An electron in a hexagonal nanocrystal with 14 facets

In nm, the crystal is cut out by z ≥ −8, x ≤ 6, z ≤ 7 and 2x − z ≤ 13, with their images under rotations by 60° about z. Bound the lowest eigenvalue λ of the continuum −∇² with hard walls, and the confinement energy 38.1λ/m meV for an effective mass of m = 0.2 electron masses.

Bounds are rounded outwards (lower ones down, upper ones up). Gaps, percentages and energies in meV come from the printed bounds.

facet | copies | corners | area | distance from (0, 0, 1/2) | copies×area/distance
z = −8 | 1 | (−5/2, −5√3/6, −8), (0, −5√3/3, −8), (5/2, −5√3/6, −8), (5/2, 5√3/6, −8), (0, 5√3/3, −8), (−5/2, 5√3/6, −8) | 25√3/2 | 17/2 | 25√3/17
x = 6 | 6 | (6, −2√3, −1), (6, 2√3, −1), (6, 2√3, 7), (6, −2√3, 7) | 32√3 | 6 | 32√3
z = 7 | 1 | (−6, −2√3, 7), (0, −4√3, 7), (6, −2√3, 7), (6, 2√3, 7), (0, 4√3, 7), (−6, 2√3, 7) | 72√3 | 13/2 | 144√3/13
2x − z = 13 | 6 | (5/2, −5√3/6, −8), (5/2, 5√3/6, −8), (6, 2√3, −1), (6, −2√3, −1) | 119√15/12 | 27√5/10 | 595√3/27

The volume is 425√3/12 + 384√3 + 156√3 + 1071√3/4 = 5059√3/6, and a ball of that volume has a lower level (Faber–Krahn), so λ ≥ 0.1992. A trial state that is constant on scaled copies of the surface gives λ ≤ π²Σ(area/distance)/(3×volume) ≈ π²×115.328/(3×1460.41), at most 0.2598.

The section at height z has the area S = 169√3/2 + 13√3 z + √3 z²/2 for −8 ≤ z ≤ −1 and 72√3 for −1 ≤ z ≤ 7. By Faber–Krahn in the plane it costs at least V = (2.4048255…)²π/S, so the lowest level of −f″ + Vf is a lower bound. With each slab's least V, integrate −f″ + Vf = 0.205f downwards from f(7) = 0:

down to z | largest S | V ≥ | −f′/f
6 | 124.7 | 0.145 | 0.980
5 | 124.7 | 0.145 | 0.459
4 | 124.7 | 0.145 | 0.271
3 | 124.7 | 0.145 | 0.164
2 | 124.7 | 0.145 | 0.088
1 | 124.7 | 0.145 | 0.025
0 | 124.7 | 0.145 | −0.035
−1 | 124.7 | 0.145 | −0.100
−2 | 124.7 | 0.145 | −0.180
−3 | 104.8 | 0.173 | −0.260
−4 | 86.60 | 0.209 | −0.345
−5 | 70.148 | 0.259 | −0.442
−6 | 55.43 | 0.327 | −0.564
−7 | 42.44 | 0.428 | −0.750
−8 | 31.18 | 0.582 | −1.25

With no node, λ ≥ 0.205. Among states even under x → −x and y → −y, Liu's Crouzeix–Raviart bound (10026 faces) puts the first two levels above 0.201 and 0.345. Given the second, Lehmann–Goerisch turns each Ritz upper bound into a lower one, here with polynomials on 70 tetrahedra:

degree | functions | lower | upper | gap/upper | time
2 | 85 | 0.207 | 0.225 | 8.0% | 10 ms
3 | 295 | 0.21777 | 0.21847 | 0.32% | 40 ms
4 | 710 | 0.21813 | 0.21828 | 0.069% | 80 ms
6 | 2435 | 0.218214 | 0.218238 | 0.011% | 0.4 s

With 0.218214 ≤ λ ≤ 0.218238, the energy is 41.5697 to 41.5744 meV, of which Faber–Krahn proves 91% and the slices 94%. The lowest level that is odd under x → −x lies in [0.4591, 0.4605], by the same method, so it is 45.88 to 46.16 meV higher.